Moment hierarchy for the transverse-field Ising ferromagnet on a bond-depleted triangular lattice, J = (−1, −0.5, −1, −1), h = 2.5

Spins 1/2 with Pauli matrices X, Y, Z sit on an infinite triangular lattice with 1/3 of its bonds removed. Its 2D cell has four sites (A1, A2, B1, B2), and A2(−1,0) is A2 shifted by (−1,0) cells. Each cell's eight bonds form four symmetry classes:
class 1, J₁ = −1: A1–A2, A1–A2(−1,0) (making chains)
class 2, J₂ = −0.5: A1–B2, A2–B1(1,0) (making dimers)
class 3, J₃ = −1: A1–B1, A2–B2 (making dimers)
class 4, J₄ = −1: A1–B1(0,1), A2–B2(0,−1) (making dimers)
H = Σ J ZᵢZⱼ − h Σ Xᵢ counts each bond once, with h = 2.5. Bound the ground-state energy per site, e.

Bounds and proved ranges are rounded outwards (lower ends down, upper ends up). Gaps and percentages come from the printed numbers.

Let z₁, z₂, z₃, z₄ be the means of ⟨ZZ⟩ over each class and x(A), x(B) those of ⟨X⟩ over each letter's sites. Then e = −0.5 z₁ − 0.25 z₂ − 0.5 z₃ − 0.5 z₄ − 1.25 x(A) − 1.25 x(B). Squares give a first bound. Products are symmetrized, so that anticommuting strings cancel, and a string outside H is bounded by ±1.
Call A1 site 0 and A2, A2(−1,0), B2, B1, B1(0,1) sites 1 to 5, with T₁ = Z₀Z₁+Z₀Z₂, T₂ = Z₀Z₃, T₃ = Z₀Z₄, T₄ = Z₀Z₅ and T₅ = X₀. For V = −1.2 + 0.2 T₁ + 0.2 T₃ + 0.1 T₄ + T₅,
  0 ≤ V² = 1.44 − 0.48 T₁ − 0.48 T₃ − 0.24 T₄ − 2.4 T₅ + 0.04 T₁² + 0.08 T₁T₃ + 0.04 T₁T₄ + 0.4 T₁T₅ + 0.04 T₃² + 0.04 T₃T₄ + 0.4 T₃T₅ + 0.01 T₄² + 0.2 T₄T₅ + T₅².
On average T₁ = 2z₁, T₃ = z₃, T₄ = z₄, T₅ = x(A), T₁² ≤ 4, T₁T₃ ≤ 1 + z₂, T₁T₄ ≤ 2, T₁T₅ = 0, T₃² = 1, T₃T₄ ≤ 1, T₃T₅ = 0, T₄² = 1, T₄T₅ = 0 and T₅² = 1, so −0.96 z₁ + 0.08 z₂ − 0.48 z₃ − 0.24 z₄ − 2.4 x(A) ≥ −2.85.
Call B1 site 0 and A2(−1,0), A1, A1(0,−1) sites 1 to 3, with T₁ = Z₀Z₁, T₂ = Z₀Z₂, T₃ = Z₀Z₃ and T₄ = X₀. For V = −1.2 + 0.2 T₁ + 0.2 T₂ + 0.3 T₃ + T₄,
  0 ≤ V² = 1.44 − 0.48 T₁ − 0.48 T₂ − 0.72 T₃ − 2.4 T₄ + 0.04 T₁² + 0.08 T₁T₂ + 0.12 T₁T₃ + 0.4 T₁T₄ + 0.04 T₂² + 0.12 T₂T₃ + 0.4 T₂T₄ + 0.09 T₃² + 0.6 T₃T₄ + T₄².
On average T₁ = z₂, T₂ = z₃, T₃ = z₄, T₄ = x(B), T₁² = 1, T₁T₂ = z₁, T₁T₃ ≤ 1, T₁T₄ = 0, T₂² = 1, T₂T₃ ≤ 1, T₂T₄ = 0, T₃² = 1, T₃T₄ = 0 and T₄² = 1, so 0.08 z₁ − 0.48 z₂ − 0.48 z₃ − 0.72 z₄ − 2.4 x(B) ≥ −2.85.
Multiplying by 25/48 and 25/48 and adding gives e ≥ −2.96875 + R, with the remainder R = −0.04167 z₁ − 0.04167 z₂ (rounded away from zero). Since z₁ ≤ 1 and z₂ ≤ 1, R ≥ −0.08334. So e ≥ −3.0521.

Any state bounds e from above. These repeat a unit along the given cell vectors, perhaps with commuting or disjoint gates on top, so that interval arithmetic can evaluate them on the infinite lattice.
optimized unit | repeated by | e ≤
four unentangled spins | (1,0) (0,1) | −2.6717
four spins with 8 commuting gates exp(−iθSᶻSᶻ), one a bond, in local axes | (1,0) (0,1) | −2.7071
one 16-site cluster | (2,1) (0,2) | −2.6994
one 16-site cluster joined by four 4-site gates | (2,1) (0,2) | −2.7123

The matrix ⟨P†Q⟩ over any list of operators is positive semidefinite in every state. A ground state averaged over symmetries keeps its energy, so entries can be equated under translations and 2 point operations, and many vanish or coincide by spin symmetries and time reversal. Optimizing over the remaining entries, or moments, is a semidefinite program, whose dual certificate is verified in interval arithmetic. Lists are centred on A1 and B1, with 1 included, and reach is the sum of an operator's sites' distances from the centre, in bonds. For example, with A1, A2, B2, B1 as sites 0 to 3, the matrix's real part includes
P \ Q | Z₀ | Z₁ | Z₂ | Z₃ | iY₀
Z₀ | 1 | z₁ | z₂ | z₃ | x(A)
Z₁ | z₁ | 1 | z₃ | ⟨Z₁Z₃⟩ | 0
Z₂ | z₂ | z₃ | 1 | ⟨Z₂Z₃⟩ | 0
Z₃ | z₃ | ⟨Z₁Z₃⟩ | ⟨Z₂Z₃⟩ | 1 | 0
iY₀ | x(A) | 0 | 0 | 0 | 1

rung | operators added (how many at each centre) | moments | e ≥ | relative gap to −2.7123 | seconds
1 | X, Y, Z to reach 1 (18+12); H's own bond strings to reach 1 (5+3) | 67 | −2.8229 | 4.1% | <0.1
2 | X, Y, Z to reach 2 (48+42); H's own bond strings to reach 4 (23+20) | 438 | −2.7646 | 1.9% | 0.1
3 | other Pauli strings on bonds to reach 2 (56+32) | 1182 | −2.7427 | 1.1% | 0.7
4 | X, Y, Z to reach 5 (237+225); H's own bond strings to reach 5 (43+36) | 4372 | −2.7283 | 0.59% | 28

Starting from rung 3's −2.7427, each group of operators is either dropped or extended by one shell, and the extensions' gains were used to choose rung 4:
operators | e ≥ if dropped | next reach (how many) | moments | e ≥ if extended
X, Y, Z | −2.7851 | 3 (96+84) | 1892 | −2.7331
H's own bond strings | −2.7428 | 5 (43+36) | 1572 | −2.7426
other Pauli strings on bonds | −2.7646 | 3 (136+112) | 3002 | −2.7369
Dropping X, Y, Z costs most, 0.0424 or 139% of that rung's gap. Of the extensions that were run, that of X, Y, Z gains most, 0.0096 or 32% of that rung's gap.

Rung 4 raises the −3.0521 worked out above to −2.7283, with a separate certificate that isn't printed. So −2.7283 ≤ e ≤ −2.7123, which is 0.0406 to 0.0566 below the unentangled state's −2.6717. Quantum Monte Carlo on 896 sites at temperature 1/10 gives an uncertified −2.7139 ± 0.0007. Minimizing and maximizing a mean under rung 3 and e ≤ −2.7123 bounds it too.
symmetry-averaged mean | rung 4, uncertified | best trial state | proved range
z₁ | 0.493 | 0.496 | 0.243 to 0.704
z₂ | 0.387 | 0.387 | 0.159 to 0.583
z₃ | 0.423 | 0.422 | not run
z₄ | 0.415 | 0.413 | not run
x(A) | 0.731 | 0.721 | not run
x(B) | 0.842 | 0.839 | 0.707 to 0.946
ZZ on A1–B2(−1,0) (2 steps) | 0.346 | not run | 0.091 to 0.568
ZZ on A1–A1(1,0) (2 steps) | 0.418 | not run | 0.083 to 0.690
ZZ on A1–B1(−1,0) (3 steps) | 0.315 | not run | 0.003 to 0.576
ZZ on A1–B1(1,1) (3 steps) | 0.319 | not run | not run
ZZ on A1–B2(−2,0) (4 steps) | 0.302 | not run | not run

At other values of h, rung 3 and a state with commuting gates, its repeating unit and angles chosen afresh for each row, give these bounds, beside some of the rung's uncertified means:
h | e ≥ | e ≤ | relative gap | x(A) | x(B) | ZZ on A1–B2(−1,0)
1 | −1.9064 | −1.9047 | 0.089% | 0.24 | 0.39 | 0.89
1.5 | −2.1047 | −2.0963 | 0.40% | 0.39 | 0.56 | 0.76
2 | −2.3840 | −2.3632 | 0.88% | 0.56 | 0.72 | 0.57
3 | −3.1695 | −3.1381 | 1.0% | 0.88 | 0.93 | 0.16
3.5 | −3.6340 | −3.6189 | 0.42% | 0.93 | 0.96 | 0.08
4.5 | −4.5982 | −4.5926 | 0.12% | 0.97 | 0.98 | 0.03